He⁺ in a spherical cavity with a screening cloud: Temple and Lehmann bounds

In atomic units, H = −½∇² − 2/r + 12 − 64r² acts in the 3D continuum region r < 0.25, with ψ = 0 at r = 0.25. The terms after the first two are the potential of a uniform cloud of charge −2 that fills the ball. Enclose E, the second level with ℓ = 0. Levels are counted within that sector.

Bounds, including intermediate ones, are rounded outwards (lower ones down, upper ones up). Gaps and percentages come from the printed numbers.

If E < ρ ≤ E₃, the third level, then (H − E)(H − ρ) ≥ 0. That gives Temple's E ≥ ⟨H⟩ − variance/(ρ − ⟨H⟩) whenever ⟨H⟩ < ρ. The terms 12 − 64r² are at least 8. Removing the wall at r = 0.25 lowers every level, to the Coulomb level n = 3, so E₃ ≥ −2²/(2·3²) + 8 ≥ 7.777. A share 0.053 of the kinetic energy holds −2/r above its level n = 1, −2/0.053. The other 0.947 sees the empty cavity, whose third level exceeds 710.6, so E₃ ≥ 0.947·710.6 − 2/0.053 + 8 ≥ 643.2. The tangent 2/r ≤ (3/32)/r² + 32/3 turns the empty cavity's Bessel order 1/2 into 1/4. That function's third positive zero exceeds 9.042, so E₃ ≥ 9.042²/0.125 − 32/3 + 8 ≥ 651.3. Rounding down, take ρ = 651.

Put r = 0.25x and write the radial function as f(x). On 0 < x < 1,
  Hf = [−8x f″ − 16f′ − (8 − 12x + 4x³)f]/x.
The measure is x² dx, and f needs f(1) = 0. The first four basis functions are
  f₁ = 1 − x,  Hf₁ = 8/x + 20 − 12x − 4x² + 4x³
  f₂ = x − x²,  Hf₂ = −16/x + 40 + 20x − 12x² − 4x³ + 4x⁴
  f₃ = x² − x³,  Hf₃ = −48 + 88x + 20x² − 12x³ − 4x⁴ + 4x⁵
  f₄ = x³ − x⁴,  Hf₄ = −96x + 152x² + 20x³ − 12x⁴ − 4x⁵ + 4x⁶
i, j | ⟨fᵢ, fⱼ⟩ | ⟨fᵢ, Hfⱼ⟩ | ⟨Hfᵢ, Hfⱼ⟩
1, 1 | 1/30 | 248/105 | 61724/315
1, 2 | 1/60 | 87/70 | 42446/315
2, 2 | 1/105 | 65/63 | 886096/3465
1, 3 | 1/105 | 241/315 | 459472/3465
2, 3 | 1/168 | 247/315 | 887674/3465
3, 3 | 1/252 | 2348/3465 | 13832788/45045
1, 4 | 1/168 | 163/315 | 454186/3465
2, 4 | 1/252 | 2084/3465 | 1650236/6435
3, 4 | 1/360 | 3929/6930 | 4996874/15015
4, 4 | 1/495 | 2529/5005 | 17130424/45045

The 2×2 secular equation 21ε² − 8180ε + 472148 = 0 has roots 70.469 and 319.06 (rounded up), so E ≤ 319.06. Lehmann's vector, which maximizes the Temple bound, is near
  f = f₁ − 2f₂ = 1 − 3x + 2x²,
  Hf = 40/x − 60 − 52x + 20x² + 12x³ − 8x⁴,
with ⟨H⟩ = 956/3 ≈ 318.7 and variance 41220. Subtracting 41220/332.3 ≈ 124.0 gives E ≥ 194.
The 3×3 secular equation ε³ − 1180.121ε² + 329709.8ε − 1.762518e7 ≈ 0 has roots 69.917, 318.36 and 791.86 (rounded up), so E ≤ 318.36. Lehmann's vector is near
  f = 7f₁ − 16f₂ + 3f₃ = 7 − 23x + 19x² − 3x³,
  Hf = 312/x − 644 − 140x + 224x² + 56x³ − 76x⁴ + 12x⁵,
with ⟨H⟩ = 892808/2805 ≈ 318.3 and variance 40120. Subtracting 40120/332.7 ≈ 120.6 gives E ≥ 197.
The 4×4 secular equation ε⁴ − 2730.69ε³ + 2.13767e6 ε² − 5.10440e8 ε + 2.61478e10 ≈ 0 has roots 69.916, 301.56, 790.68 and 1568.6 (rounded up), so E ≤ 301.56. Lehmann's vector is near
  f = 9f₁ + 7f₂ − 78f₃ + 54f₄ = 9 − 2x − 85x² + 132x³ − 54x⁴,
  Hf = −40/x + 4204 − 12016x + 6528x² + 2024x³ − 308x⁴ − 528x⁵ + 216x⁶,
with ⟨H⟩ ≈ 301.73 and variance 477.6. Subtracting 477.6/349.3 ≈ 1.37 gives E ≥ 300.36.

More polynomials close the gap, which is given relative to Δ = E₃ − E ≈ 392:
functions | Ritz upper | Temple with Ritz's vector | Lehmann lower | gap/Δ | seconds
2 | 320 | 194 | 194 | 0.32 | 0.003
3 | 319 | 197 | 197 | 0.31 | 0.003
4 | 301.6 | 298.3 | 300.4 | 0.0031 | 0.005
5 | 301.54 | 298.65 | 300.53 | 0.0026 | 0.007
7 | 301.3986 | 301.3849 | 301.3939 | 1.2e-5 | 0.01
9 | 301.3983064 | 301.3982882 | 301.3983007 | 1.5e-8 | 0.01

The lower bound that each floor gives, with four functions (the last is min Hψ/ψ for a polynomial with two nodes):
floor | ρ | Lehmann
free atom | 7.777 | no bound
shared kinetic energy | 643.2 | 300.45
inverse-square tangent | 651.3 | 300.49
local energy | 693 | 300.63
At ρ = 651, raising the lower bound from 300.4 to 301.3983007 closes 83% of the 4-function gap.

Local-energy bounds on the lowest level at four values of ℓ:
ℓ | lower | upper
0 | 69.91 | 69.92
1 | 157.15 | 157.16
2 | 262.89 | 262.90
3 | 388.56 | 388.57
So E lies above the lowest levels of ℓ = 0, 1 and 2, and below every level of ℓ = 3.